Weighted clusters for the spin-1 Heisenberg model on a four-coordinated tetragonal net, J = (1, 0.6)

Spins 1 sit on an infinite four-coordinated tetragonal net. Its 3D cell has four sites (A1 to A4), and A4(0,0,1) is A4 shifted by (0,0,1) cells. Each cell's eight bonds form two symmetry classes:
class 1, J₁ = 1: A1–A2, A1–A4(0,0,1), A2–A3, A3–A4 (making chains)
class 2, J₂ = 0.6: A1–A2(0,−1,−1), A1–A4(1,0,1), A2–A3(1,0,−1), A3–A4(0,1,0) (making chains)
H = Σ J Sᵢ·Sⱼ counts each bond once, with ħ = 1. Bound the ground-state energy per site, e.

Bounds are rounded outwards (lower ones down, upper ones up), and a tiny safety margin can shift even round values. Gaps and percentages come from the printed numbers.

Let c₁, c₂ be the means of ⟨S·S⟩ over each class. Then e = c₁ + 0.6 c₂. Adding angular momenta shows 2c₁ + c₂ ≥ −4 on a three-arm star (A1, A2, A4(0,0,1), A2(0,−1,−1)) and 2c₁ + 2c₂ ≥ −5 on a four-arm star (A1, A2, A4(0,0,1), A2(0,−1,−1), A4(1,0,1)). Multiplying by 0.4 and 0.1 and summing gives e ≥ −2.1000.

Any state bounds e from above. These repeat a unit along the given cell vectors, perhaps with commuting or disjoint gates on top, so that interval arithmetic can evaluate them on the infinite lattice.
optimized unit | repeated by | e ≤
four unentangled spins | (1,0,0) (0,1,0) (0,0,1) | −1.6 + 10⁻⁶
four spins with 8 commuting gates exp(−iθSᶻSᶻ), one a bond, in local axes | (1,0,0) (0,1,0) (0,0,1) | −1.8280
two 10-site clusters | (1,1,−2) (1,0,1) (0,1,2) | −1.7700
two 10-site clusters joined by six 3-site and one 2-site gate | (1,1,−1) (1,0,1) (1,−1,−2) | −1.8257

For Anderson's cluster bound, spread one cell's total couplings, 4 for c₁ and 2.4 for c₂, over the matching terms in a cluster, to make an operator W. Averaged over its symmetry copies, ⟨W⟩ = 4e in the ground state, so e ≥ λ/4 for its lowest eigenvalue λ. The weights can be tuned, and other terms added with weights that cancel over equivalent places, since neither changes that average. These are five of 35 clusters tried with tuned weights, each the best trade-off of bound and simplicity in its size range, except IV, picked as a weaker contrast:
I, A1 with its four neighbours: A1, A2, A4(0,0,1), A2(0,−1,−1), A4(1,0,1)
II, a class-1 bond with four of its six neighbours: A1, A2, A3, A4(0,0,1), A3(1,0,−1), A4(1,0,1)
III, A1 with its four neighbours and two further sites: A1, A2, A4(0,0,1), A2(0,−1,−1), A4(1,0,1), A3, A3(0,0,1)
IV, an octagon: A1, A2, A3, A4, A3(0,−1,0), A4(0,−1,0), A1(0,−1,−1), A2(0,−1,−1)
V, a class-1 bond with its six neighbours and two further sites: A1, A2, A3, A4(0,0,1), A3(1,0,−1), A4(1,0,1), A1(0,1,1), A2(0,−1,−1), A4, A3(0,0,1)

The table has certified lower bounds on e, with the number of free weights in brackets. The gap is from a row's best bound to the best trial state's energy, relative to that energy's magnitude, 1.8280.
cluster | sites | bonds by class | equal weights | tuned weights | added pair terms | added four-site terms | gap | seconds
I | 5 | 2+2 | −2.0243 | none free | none free | none free | 11% | <0.1
II | 6 | 3+2 | −2.1706 | −2.1365 (1) | −2.1365 (2) | none free | 17% | 0.2
III | 7 | 4+2 | −2.1783 | −2.0181 (1) | −2.0177 (4) | none free | 10% | 0.2
IV | 8 | 6+2 | −2.2930 | −2.2808 (1) | −2.2804 (2) | none free | 25% | 0.5
V | 10 | 5+4 | −2.1226 | −1.9990 (3) | −1.9937 (18) | not run | 9.1% | 24
On V, tuned weights close 42% of the gap from −2.1226 and added pair terms 1.8%. The 7 sites of III beat the 8 of IV by 0.2627.

Number the sites of V from 1 to 10. Each row's terms share its weight evenly.
for | terms | equal weight | mean in a ground state of that W | tuned weight
c₁ | 1–2 | 0.8 | −1.050 | 1.7
c₁ | 1–4, 2–3 | 1.6 | −1.073 | 2
c₁ | 3–9, 4–10 | 1.6 | −1.732 | 0.3
c₂ | 1–6, 2–5 | 1.2 | −1.318 | 1.2
c₂ | 1–8, 2–7 | 1.2 | −1.318 | 1.2
Equal weights let c₁ be −1.732 on 3–9 but −1.050 on the equivalent 1–2. Tuning gives these two terms the weights 0.15 and 1.7, and both means become −1.305 in a mixture of the tuned W's lowest states. For total Sᶻ = 0, 1, 2, 3, 4, W's lowest levels are −7.9963, −7.9545, −7.8631, −7.7104, −7.4803, and no other sector goes below the least of them. With these rounded weights, interval Cholesky factorization proves W ≥ −7.9963, so e ≥ −1.9991. The table's −1.9990 comes from a separate certificate, with the weights tuned to seven decimals.

That optimum still tells apart operators that the lattice makes equivalent. Added terms equalize the set below, the best of up to four tried, using one of the 15 further free weights.
added terms | mean beforehand | weight
S·S on 1–9, 2–10 | −0.845 | 0.2
S·S on 3–4 | −1.033 | −0.2
The five earlier weights are now 1.8, 2, 0.2, 1.2, 1.2. With this rounding, W ≥ −7.9776, so e ≥ −1.9944, a gain of 0.0047. The table's −1.9937 comes from a separate certificate, with all 18 free weights tuned to seven decimals.

The best lower bound is the table's entry for V with added pair terms, whose certificate isn't printed. So −1.9937 ≤ e ≤ −1.8280, which is 0.2280 to 0.3937 below the unentangled state's −1.6. Quantum Monte Carlo on 1440 sites at temperature 1/20 gives an uncertified −1.8595 ± 0.0003, 81% of the way from the lower bound to the upper.
uncertified mean | optimum of cluster V | best trial state | difference × coefficient in e
c₁ | −1.3034 | −1.2023 | 0.1011
c₂ | −1.1503 | −1.0428 | 0.0645
The last column adds up to 0.1656, which differs from cluster V's gap of 0.1657 owing to rounding.

Retuning cluster III, without added terms, at other values of J₂ gives these bounds, beside its uncertified means:
J₂ | e ≥ | c₁ | c₂
0 | −1.4366 | −1.44 | −0.12
0.2 | −1.5956 | −1.41 | −0.92
0.4 | −1.7958 | −1.37 | −1.07
0.8 | −2.2541 | −1.29 | −1.21
1 | −2.5001 | −1.25 | −1.25
1.4 | −3.0162 | −1.16 | −1.32
Used as a trial state at another J₂, the original ground state has energy e + (c₂)(J₂ − 0.6), which can't be below that row's bound. Since e ≤ −1.8280, J₂ = 1.4 gives c₂ ≥ (−3.0162 + 1.8280)/0.8 ≥ −1.486 and J₂ = 0 gives c₂ ≤ (−1.4366 + 1.8280)/(−0.6) ≤ −0.652.